Three-spin clusters in a Heisenberg magnet on a graph of seven sites and eight bonds

Site i has spin sᵢ and spin vector Sᵢ (ħ = 1). Enclose the lowest eigenvalue E₀ of
  (a) H = −S₁·S₂ + S₁·S₃ + 4S₂·S₄ − S₃·S₄ + S₃·S₅ − S₄·S₆ + 4S₅·S₆ + S₆·S₇, with all spins 1/2
  (b) H = 4S₁·S₂ + 4S₁·S₃ + 3S₂·S₄ + 2S₃·S₄ + 2S₃·S₅ + 2S₄·S₆ + 4S₅·S₆ + 3S₆·S₇, with all spins 1/2
  (c) H = 2S₁·S₂ + 2S₁·S₃ + 4S₂·S₄ + 4S₃·S₄ + 4S₃·S₅ + 2S₄·S₆ + 3S₅·S₆ + 4S₆·S₇, with all spins 1/2

Bounds are rounded outwards (lower ones down, upper ones up). Percentages come from the rounded numbers as printed.

(a) Giving each term its own lowest eigenvalue, E₀ ≥ −9. On the doublets of three spins ½, the swaps 2Sᵢ·Sⱼ + ½ act as reflections in mirrors 60° apart. So a cluster with couplings u, v, w has the levels −(u + v + w)/4 ± R/2, with R² = u² + v² + w² − uv − uw − vw, and a quartet at (u + v + w)/4. Split H into these parts:
  −(1/3)S₁·S₂ + (1/2)S₁·S₃ has R² = 1/9 + 1/4 + 1/6 = 19/36, minimum −1/24 − √19/12
  −(2/3)S₁·S₂ + S₂·S₄ has R² = 4/9 + 1 + 2/3 = 19/9, minimum −1/12 − √19/6
  (1/2)S₁·S₃ + (1/6)S₃·S₅ has R² = 1/4 + 1/36 − 1/12 = 7/36, minimum −1/6 − √7/12
  (3/2)S₂·S₄ − S₃·S₄ has R² = 9/4 + 1 + 3/2 = 19/4, minimum −1/8 − √19/4
  (3/2)S₂·S₄ − S₄·S₆ has R² = 19/4, minimum −1/8 − √19/4
  (5/6)S₃·S₅ + (5/3)S₅·S₆ has R² = 25/36 + 25/9 − 25/18 = 25/12, minimum −5/8 − 5√3/12
  (7/3)S₅·S₆ + S₆·S₇ has R² = 49/9 + 1 − 7/3 = 37/9, minimum −5/6 − √37/6
The shared terms add up: −1/3 − 2/3 = −1 for S₁·S₂; 1/2 + 1/2 = 1 for S₁·S₃; 1 + 3/2 + 3/2 = 4 for S₂·S₄; 1/6 + 5/6 = 1 for S₃·S₅; 5/3 + 7/3 = 4 for S₅·S₆. So E₀ ≥ −2 − 5√3/12 − √7/12 − 3√19/4 − √37/6 ≥ −7.2252.

For an upper bound, take 5a + b, where a = (1,3)(2,4)(5,6), b = (1,4)(2,3)(5,6) are products of singlets (↑↓ − ↓↑)/√2, with the free spin up. Between two of them, Sᵢ·Sⱼ is −3/4 or 3/4 times the overlap if their bonds link i to j in an odd or even number of steps, and otherwise 0. So
  ⟨a|H|a⟩ = (3/4)(−1 − 4 − 4) = −27/4
  ⟨a|b⟩ = 1/2, ⟨a|H|b⟩ = (3/8)(−1 − 1 − 4 − 1 − 4) = −33/8
  ⟨b|H|b⟩ = (3/4)(−4) = −3
and ⟨H⟩ = [25·(−27/4) + 10·(−33/8) − 3]/[25 + 10·(1/2) + 1] = −213/31 ≤ −6.8709.

Hence −7.2252 ≤ E₀ ≤ −6.8709, a gap of 5.2% of the trial energy's depth below the spectrum's mean (at 0). Numerically (uncertified) E₀ ≈ −7.0074, so the lower bound has 61% of the slack.

(b) Term by term, E₀ ≥ −18. Split H into these parts:
  4S₁·S₂ + 4S₁·S₃ has R² = 16 + 16 − 16 = 16, minimum −4
  S₂·S₄ + S₃·S₄ has R² = 1 + 1 − 1 = 1, minimum −1
  2S₂·S₄ + 2S₄·S₆ has R² = 4 + 4 − 4 = 4, minimum −2
  S₃·S₄ + S₃·S₅ has R² = 1, minimum −1
  S₃·S₅ + S₅·S₆ has R² = 1, minimum −1
  3S₅·S₆ + 3S₆·S₇ has R² = 9 + 9 − 9 = 9, minimum −3
Here 1 + 2 = 3 for S₂·S₄; 1 + 1 = 2 for S₃·S₄, S₃·S₅; 1 + 3 = 4 for S₅·S₆. So E₀ ≥ −12.

For an upper bound, take 3a + 3b − 2c − 2d, where a = (1,2)(3,4)(5,6), b = (1,3)(2,4)(5,6), c = (1,2)(3,5)(6,7), d = (1,3)(2,4)(6,7). So
  ⟨a|H|a⟩ = (3/4)(−4 − 2 − 4) = −15/2
  ⟨a|b⟩ = 1/2, ⟨a|H|b⟩ = (3/8)(−4 − 4 − 3 − 2 − 4) = −51/8
  ⟨a|c⟩ = −1/4, ⟨a|H|c⟩ = (−3/16)(−4 − 2 − 2 − 2 − 4 − 3) = 51/16
  ⟨a|d⟩ = −1/4, ⟨a|H|d⟩ = (−3/16)(−4 − 4 − 3 − 2 − 4 − 3) = 15/4
  ⟨b|H|b⟩ = (3/4)(−4 − 3 − 4) = −33/4
  ⟨b|c⟩ = −1/8, ⟨b|H|c⟩ = (−3/32)(−4 − 4 − 3 − 2 − 2 − 2 − 4 − 3) = 9/4
  ⟨b|d⟩ = −1/2, ⟨b|H|d⟩ = (−3/8)(−4 − 3 − 4 − 3) = 21/4
  ⟨c|H|c⟩ = (3/4)(−4 − 2 − 3) = −27/4
  ⟨c|d⟩ = 1/4, ⟨c|H|d⟩ = (3/16)(−4 − 4 − 3 − 2 − 2 − 3) = −27/8
  ⟨d|H|d⟩ = (3/4)(−4 − 3 − 3) = −15/2
and ⟨H⟩ = [9·(−15/2) + 18·(−51/8) − 12·(51/16) − 12·(15/4) + 9·(−33/4) − 12·(9/4) − 12·(21/4) + 4·(−27/4) + 8·(−27/8) + 4·(−15/2)]/[9 + 18·(1/2) − 12·(−1/4) − 12·(−1/4) + 9 − 12·(−1/8) − 12·(−1/2) + 4 + 8·(1/4) + 4] = −2055/202 ≤ −10.1732.

Hence −12 ≤ E₀ ≤ −10.1732, a gap of 18% of the trial energy's depth below the spectrum's mean (at 0). Numerically E₀ ≈ −10.5059, so the lower bound has 82% of the slack.

(c) Term by term, E₀ ≥ −75/4. Split H into these parts:
  (1/2)S₁·S₂ + (1/2)S₁·S₃ has R² = 1/4 + 1/4 − 1/4 = 1/4, minimum −1/2
  (3/2)S₁·S₂ + (3/2)S₂·S₄ has R² = 9/4 + 9/4 − 9/4 = 9/4, minimum −3/2
  (3/2)S₁·S₃ + (3/2)S₃·S₅ has R² = 9/4, minimum −3/2
  (3/2)S₂·S₄ + (3/2)S₃·S₄ has R² = 9/4, minimum −3/2
  S₂·S₄ + S₄·S₆ has R² = 1, minimum −1
  (5/2)S₃·S₄ + (5/2)S₃·S₅ has R² = 25/4 + 25/4 − 25/4 = 25/4, minimum −5/2
  S₄·S₆ + S₆·S₇ has R² = 1, minimum −1
  3S₅·S₆ + 3S₆·S₇ has R² = 9, minimum −3
Here 1/2 + 3/2 = 2 for S₁·S₂, S₁·S₃; 3/2 + 3/2 + 1 = 4 for S₂·S₄; 3/2 + 5/2 = 4 for S₃·S₅, S₃·S₄; 1 + 1 = 2 for S₄·S₆; 1 + 3 = 4 for S₆·S₇. So E₀ ≥ −25/2 = −12.5.

For an upper bound, take −2a + 3b − c + d, where a = (1,2)(3,4)(6,7), b = (2,4)(3,5)(6,7), c = (1,3)(2,5)(6,7), d = (1,3)(2,4)(5,6). So
  ⟨a|H|a⟩ = (3/4)(−2 − 4 − 4) = −15/2
  ⟨a|b⟩ = −1/4, ⟨a|H|b⟩ = (−3/16)(−2 − 2 − 4 − 4 − 4 − 4) = 15/4
  ⟨a|c⟩ = 1/4, ⟨a|H|c⟩ = (3/16)(−2 − 2 − 4 − 4 − 4 − 4) = −15/4
  ⟨a|d⟩ = −1/4, ⟨a|H|d⟩ = (−3/16)(−2 − 2 − 4 − 4 − 3 − 4) = 57/16
  ⟨b|H|b⟩ = (3/4)(−4 − 4 − 4) = −9
  ⟨b|c⟩ = −1/4, ⟨b|H|c⟩ = (−3/16)(−2 − 2 − 4 − 4 − 4 − 4) = 15/4
  ⟨b|d⟩ = 1/4, ⟨b|H|d⟩ = (3/16)(−2 − 4 − 4 − 3 − 4) = −51/16
  ⟨c|H|c⟩ = (3/4)(−2 − 4) = −9/2
  ⟨c|d⟩ = −1/4, ⟨c|H|d⟩ = (−3/16)(−2 − 4 − 2 − 3 − 4) = 45/16
  ⟨d|H|d⟩ = (3/4)(−2 − 4 − 3) = −27/4
and ⟨H⟩ = [4·(−15/2) − 12·(15/4) + 4·(−15/4) − 4·(57/16) + 9·(−9) − 6·(15/4) + 6·(−51/16) − 9/2 − 2·(45/16) − 27/4]/[4 − 12·(−1/4) + 4·(1/4) − 4·(−1/4) + 9 − 6·(−1/4) + 6·(1/4) + 1 − 2·(−1/4) + 1] = −975/94 ≤ −10.3723.

Hence −12.5 ≤ E₀ ≤ −10.3723, a gap of 21% of the trial energy's depth below the spectrum's mean (at 0). Numerically E₀ ≈ −10.7887, so the lower bound has 80% of the slack.